Exact dimer ground states of a spin-½ chain with one dimer and a lone spin per cell

Each cell n ∈ ℤ has spins aₙ, bₙ and cₙ of length ½ (ħ = 1), in that order. With Tₙ = aₙ + bₙ,

H = D + λV, D = Σₙ 0.5 Tₙ², V = Σₙ [cₙ·Tₙ₊₁ + cₙ·Tₙ + 2 bₙ₊₁·Tₙ].

Singlets on these dimers have energy 0. Bracket the range −λ₋ ≤ λ ≤ λ₊ in which no state is lower.

Bounds are rounded outwards (lower ones down, upper ones up), but values after ≈ are rounded to the nearest. Percentages come from the printed bounds.

If C is a spin, or a sum of spins, outside a dimer of total spin T, and has length at most ℓ, then −r T²/2 ≤ C·T ≤ ℓ T²/2, with r = 1 for ℓ = ½ and ℓ + 1 otherwise, the triplet being the worst case. H ≥ 0 as long as each dimer's term in D pays for its terms in λV.

For λ > 0, the terms of V, grouped by dimer, obey (cₙ₋₁ + cₙ + bₙ₊₁)·Tₙ + bₙ₊₁·Tₙ ≥ −(5/2 + 1) Tₙ²/2, so λ₊ ≥ 2/7. H is also the sum of the translates of

0.35 T₁² + 0.15 T₂² + λ[c₁·T₂ + c₁·T₁ + 2 b₂·T₁],

which on a₁…b₂ first turns negative at |λ| = 7/24 for total spin ½ and 0.5921 for 3/2 (and no sooner for any other), so λ₊ ≥ 7/24.

Any state with ⟨λV⟩ < 0 wins once |λ| > ⟨D⟩/|⟨V⟩|. Trial states that gained little or nothing are left out. As a product state that repeats every two cells, couple c₁ + c₂ (spin 1) with b₂ to total spin ½, pointing down, so that, for example, ⟨c₁·b₂⟩ = −1/2, ⟨cᶻ₁⟩ = −1/3 and ⟨bᶻ₂⟩ = 1/6; likewise a₂ + a₃ with b₃, pointing up. Per cell this has ⟨D⟩ = 19/36 and ⟨V⟩ = −7/6, so λ₊ ≤ 19/42 ≈ 0.4524. The best state of a finite run, with singlets and unpolarized lone spins elsewhere, gives λ₊ ≤ 0.3681 on c₁…b₃ (total spin 0), 0.3633 on c₁…c₃ (½), 0.3521 on c₁…b₄ (½), 0.3516 on c₁…c₄ (1) and 0.3499 on c₁…b₅ (0). Matrix-product states of bond dimension χ give λ₊ ≤ 0.4122/1.1838 ≤ 0.3483 (χ = 16). The shares printed above for a₁…b₂ are rounded, so its optimized bound below is higher. Sharing each term among its copies in a cluster, equally or optimally, gives these lower bounds on λ₊:

best cluster tried of each length | equal shares | optimized | short of 0.3483 by | time
a₁…b₂ | 0.2499 | 0.292 | 16% | 0.02 s
a₁…c₂ | 0.280 | 0.292 | 16% | 0.03 s
c₁…c₃ | 0.2529 | 0.296 | 15% | 0.03 s
a₁…b₃ | 0.245 | 0.3299 | 5.3% | 0.05 s
a₁…c₃ | 0.263 | 0.3299 | 5.3% | 0.08 s
c₁…c₄ | 0.281 | 0.3299 | 5.3% | 0.2 s
a₁…b₄ | 0.264 | 0.337 | 3.2% | 0.7 s
a₁…c₄ | 0.278 | 0.337 | 3.2% | 4 s

So 0.337 ≤ λ₊ ≤ 0.3483. The lower bound comes from the row a₁…b₄, and the upper from the state with χ = 16, by separate certificates that are not printed.

For λ < 0, the terms of −V, grouped by dimer, obey −(cₙ₋₁ + cₙ + bₙ₊₁)·Tₙ − bₙ₊₁·Tₙ ≥ −(3/2 + 1/2) Tₙ²/2, so λ₋ ≥ 1/2.

As a product state that repeats every cell, point a₁, b₁, c₁ up. Per cell this has ⟨D⟩ = 1 and ⟨V⟩ = 2, so λ₋ ≤ 1/2. So λ₋ = 1/2 exactly.